Density-matrix bounds for diazirine (CH₂N₂) as the orbital space grows

The model geometry is C2v, with these bond lengths in Å: each C–N 1.46; N1–N2 1.22; each C–H 1.09. Angle: H1–C–N1 118°. Dihedral: H1–C–N1–N2 about −104°. H(M) is the Coulomb Hamiltonian of 10 electrons in the 5 highest filled orbitals of restricted Hartree–Fock/def2-SVP and the first M − 5 of their MP2 natural virtual orbitals, with 6 inner orbitals (4 a₁, 2 b₁) kept full. This finite model is defined by its integrals in double precision, and its lower bounds say nothing about the continuum.

Orbitals (C2v labels; main atomic weights; outer means beyond the valence shells):
1 (b₂): σ(C–H); C 2p 44%, N 2p 34%
2 (a₁): σ(C–N, C–H); N 2p 47%, C 2p 24%
3 (a₁): σ(N1–N2); N 2p 71%, N 2s 19%
4 (b₂): mixed; N 2p 62%, H 1s 24%
5 (b₁): σ(C–N); N 2p 55%, C 2p 38%
6 (a₂): mixed; N 2p 99%
7 (b₁): σ*(C–N, N–N); N 2p 58%, C 2p 40%
8 (b₁): σ*(N1–N2); N 2p 46%, N 2s 23%, non-valence 29%
9 (a₁): σ*(C–N); C 2p 38%, N 2p 20%, non-valence 25%
10 (b₂): σ*(C–H); H 1s 51%, C 2p 41%
11 (a₁): outer

E(M) is its lowest singlet eigenvalue, in millihartree (mEh) from the Hartree–Fock determinant Φ, at −147.7142 hartree. How tight are the lower bounds at M = 6, 7, 8, 9, 10 and 11, and does a bound for one space hold in the next?

Energy bounds are rounded outwards (lower ones down, upper ones up), and the tabulated MP2, CCSD and CCSD(T) energies towards E. The gaps and percentages that follow come from the printed numbers, and are rounded up where marked ≤.

⟨H⟩ is linear in the one- and two-electron density matrices (the moments), so its minimum under conditions that every state obeys is a lower bound, here certified in interval arithmetic. The minimizing moments are called the optimum. With annihilators a, occupations n = a†a and their total N, ⟨B†B⟩ ≥ 0 for any linear combination B of monomials aa (D), a†a† (Q) or a†a (G). For aaa (T1) or a†aa (T2), the three-electron terms cancel in ⟨B†B + BB†⟩ ≥ 0. The moments are spin-invariant, and obey the sum rules ⟨X(N − 10)⟩ = ⟨XS_z⟩ = 0 for X = 1 or a†a.

The MP2 occupations of orbitals 6 to 11 are 0.051, 0.036, 0.017, 0.016, 0.011, 0.0085. Full CI gives the trial states Ψ, which are numerically exact.
M | determinants | totally symmetric singlet functions | distinct moments | E ≤
6 | C(6,5)² = 36 | 8 | 117 | −39.6442
7 | C(7,5)² = 441 | 58 | 197 | −68.1717
8 | C(8,5)² = 3,136 | 318 | 319 | −91.865
9 | C(9,5)² = 15,876 | 1,374 | 492 | −114.920
10 | C(10,5)² = 63,504 | 4,956 | 722 | −127.104
11 | C(11,5)² = 213,444 | 15,436 | 1,039 | −140.487

Lower bounds, each with its gap over the correlation energy −E(M) and its seconds:
M | DQ | DQG | DQG+T1 | DQG+T1+T2
6 | −39.6443 (≤ 0.00026%, 0.03) | −39.6443 (≤ 0.00026%, 0.05) | −39.6443 (≤ 0.00026%, 0.08) | −39.6443 (≤ 0.00026%, 0.3)
7 | −175.6 (158%, 0.06) | −70.94 (4.1%, 0.09) | −70.36 (3.2%, 0.2) | −68.2726 (0.15%, 1.0)
8 | −431 (369%, 0.07) | −97.00 (5.6%, 0.1) | −94.96 (3.4%, 0.3) | −92.096 (0.25%, 2.0)
9 | −708 (516%, 0.1) | −124.10 (8.0%, 0.2) | −119.60 (4.1%, 0.6) | −115.511 (0.51%, 4.8)
10 | −1043 (721%, 0.3) | −144.58 (14%, 0.5) | −135.18 (6.4%, 1.4) | −127.877 (0.61%, 11)
11 | −1324 (842%, 5.2) | −161.2 (15%, 1.2) | −150.91 (7.4%, 6.7) | −141.285 (0.57%, 54)
At M = 6 there are only two holes, for which Q is exact.

At M = 7 (moments are uncertified), the DQG optimum violates T1, for example on orbitals 2 [σ(C–N, C–H)], 3 [σ(N1–N2)], 5 [σ(C–N)] and 7 [σ*(C–N, N–N)]. Take B₁ = a₅↓a₅↑a₃↑, B₂ = a₅↓a₅↑a₂↑, B₃ = a₇↓a₇↑a₃↑ and B₄ = a₇↓a₇↑a₂↑, with {B₁†, B₄} = {B₂†, B₃} = 0 (braces are anticommutators).
rounded mean of | Ψ | DQG
{B₁†, B₁} = n₃↑n₅↑n₅↓ + (1−n₃↑)(1−n₅↑)(1−n₅↓) = 1 − n₃↑ − n₅↑ − n₅↓ + n₃↑n₅↑ + n₃↑n₅↓ + n₅↑n₅↓ | 0.9829 | 0.9829
{B₂†, B₂} = n₂↑n₅↑n₅↓ + (1−n₂↑)(1−n₅↑)(1−n₅↓) | 0.9836 | 0.9824
{B₃†, B₃} = n₃↑n₇↑n₇↓ + (1−n₃↑)(1−n₇↑)(1−n₇↓) | 0.0144 | 0.0144
{B₄†, B₄} = n₂↑n₇↑n₇↓ + (1−n₂↑)(1−n₇↑)(1−n₇↓) | 0.0134 | 0.0140
{B₁†, B₂} = [n₅↑n₅↓ − (1−n₅↑)(1−n₅↓)]a†₃↑a₂↑ = −(1 − n₅↑ − n₅↓)a†₃↑a₂↑ | −0.0027 | −0.0027
{B₁†, B₃} = [n₃↑ + (1−n₃↑)]a†₅↑a†₅↓a₇↓a₇↑ = a†₅↑a†₅↓a₇↓a₇↑ | −0.1087 | −0.1126
{B₂†, B₄} = [n₂↑ + (1−n₂↑)]a†₅↑a†₅↓a₇↓a₇↑ = a†₅↑a†₅↓a₇↓a₇↑ | −0.1087 | −0.1126
{B₃†, B₄} = [n₇↑n₇↓ − (1−n₇↑)(1−n₇↓)]a†₃↑a₂↑ = −(1 − n₇↑ − n₇↓)a†₃↑a₂↑ | −0.0013 | −0.0018
For B = B₁ + B₂ + 8B₃ + 9B₄, the last column gives ⟨B†B + BB†⟩ = 0.9829 + 0.9824 + 64×0.0144 + 81×0.0140 − 2×0.0027 − 16×0.1126 − 18×0.1126 − 144×0.0018 = −0.0721, against 0.0851 in Ψ. Alone, this 4×4 block gives E ≥ −70.91, closing 1.1% of the gap.

At M = 7, the DQG optimum violates T2, for example on orbitals 5 [σ(C–N)], 6 [mixed] and 7 [σ*(C–N, N–N)]. Take B₁ = a†₆↓a₇↑a₅↑ and B₂ = a†₅↓a₆↑a₅↑.
rounded mean of | Ψ | DQG
{B₁†, B₁} = n₅↑(1−n₆↓)n₇↑ + (1−n₅↑)n₆↓(1−n₇↑) = n₆↓ − n₅↑n₆↓ + n₅↑n₇↑ − n₆↓n₇↑ | 0.0038 | 0.0030
{B₂†, B₂} = n₅↑(1−n₅↓)n₆↑ + (1−n₅↑)n₅↓(1−n₆↑) | 0.0001 | −0.0001
{B₁†, B₂} = [n₅↑ + (1−n₅↑)]a†₅↓a†₇↑a₆↓a₆↑ = a†₅↓a†₇↑a₆↓a₆↑ | 0.0002 | −0.0018
The last column's −0.0001 for B₂ is already impossible, and the cross term makes it worse. For B = B₁ + 2B₂, ⟨B†B + BB†⟩ = 0.0030 − 4×0.0001 − 4×0.0018 = −0.0046, against 0.0050 in Ψ. Alone, this 2×2 block gives E ≥ −70.90, closing 1.4% of the gap.

At M = 8, the DQG optimum violates T1, for example on orbitals 2 [σ(C–N, C–H)], 3 [σ(N1–N2)], 5 [σ(C–N)] and 7 [σ*(C–N, N–N)]. Take B₁ = a₇↑a₅↑a₃↑ and B₂ = a₇↑a₅↑a₂↑.
rounded mean of | Ψ | DQG
{B₁†, B₁} = n₃↑n₅↑n₇↑ + (1−n₃↑)(1−n₅↑)(1−n₇↑) = 1 − n₃↑ − n₅↑ − n₇↑ + n₃↑n₅↑ + n₃↑n₇↑ + n₅↑n₇↑ | 0.0034 | 0.0030
{B₂†, B₂} = n₂↑n₅↑n₇↑ + (1−n₂↑)(1−n₅↑)(1−n₇↑) | 0.0030 | 0.0027
{B₁†, B₂} = [n₅↑n₇↑ − (1−n₅↑)(1−n₇↑)]a†₃↑a₂↑ = −(1 − n₅↑ − n₇↑)a†₃↑a₂↑ | −0.0028 | −0.0034
In the last column the cross term's size exceeds the Cauchy–Schwarz limit √(0.0030×0.0027) = 0.0028. For B = B₁ + B₂, ⟨B†B + BB†⟩ = 0.0030 + 0.0027 − 2×0.0034 = −0.0011, against 0.0008 in Ψ. Alone, this 2×2 block gives E ≥ −96.94, closing 1.2% of the gap.

At M = 9, the DQG optimum violates T2, for example on orbitals 2 [σ(C–N, C–H)], 5 [σ(C–N)], 7 [σ*(C–N, N–N)] and 9 [σ*(C–N)]. Take B₁ = a†₅↓a₇↑a₂↑ and B₂ = a†₅↓a₉↑a₅↑.
rounded mean of | Ψ | DQG
{B₁†, B₁} = n₂↑(1−n₅↓)n₇↑ + (1−n₂↑)n₅↓(1−n₇↑) = n₅↓ − n₂↑n₅↓ + n₂↑n₇↑ − n₅↓n₇↑ | 0.0138 | 0.0180
{B₂†, B₂} = n₅↑(1−n₅↓)n₉↑ + (1−n₅↑)n₅↓(1−n₉↑) | 0.0047 | 0.0020
{B₁†, B₂} = [(1−n₅↓) + n₅↓]a†₂↑a†₇↑a₉↑a₅↑ = a†₂↑a†₇↑a₉↑a₅↑ | 0.0067 | 0.0078
In the last column the cross term's size exceeds the Cauchy–Schwarz limit √(0.0180×0.0020) = 0.0060. For B = B₁ − 2B₂, ⟨B†B + BB†⟩ = 0.0180 + 4×0.0020 − 4×0.0078 = −0.0052, against 0.0058 in Ψ. Alone, this 2×2 block gives E ≥ −124.04, closing 0.7% of the gap.

The best bounds enclose the fall in E at each step. The last two columns name the first trial state that lies below the smaller space's lower bound.
step | at least | at most | undercuts DQG | undercuts DQ
6 → 7 | −39.6443 − (−68.1717) = 28.5274 | −39.6442 − (−68.2726) = 28.6284 | M = 7 | M = 7
7 → 8 | −68.2726 − (−91.865) = 23.5924 | −68.1717 − (−92.096) = 23.9243 | M = 8 | none here
8 → 9 | −92.096 − (−114.920) = 22.824 | −91.865 − (−115.511) = 23.646 | M = 9 | none here
9 → 10 | −115.511 − (−127.104) = 11.593 | −114.920 − (−127.877) = 12.957 | M = 10 | none here
10 → 11 | −127.877 − (−140.487) = 12.61 | −127.104 − (−141.285) = 14.181 | none here | none here
So a bound does not carry over: the best one for M = 6, 7, 8, 9 or 10 is provably false in the next space.

Floating-point approximations, and the side of E(M) on which the bounds put them:
M | MP2 | CCSD | CCSD(T)
6 | −22.1 above | −39.6443 undecided | −39.6443 undecided
7 | −48.3 above | −67.81 above | −68.013 above
8 | −77.0 above | −90.95 above | −91.37 above
9 | −99.5 above | −113.56 above | −114.15 above
10 | −110.1 above | −125.21 above | −126.28 above
11 | −125.9 above | −138.2 above | −139.63 above
With all 41 virtual orbitals, MP2 gives −250.7.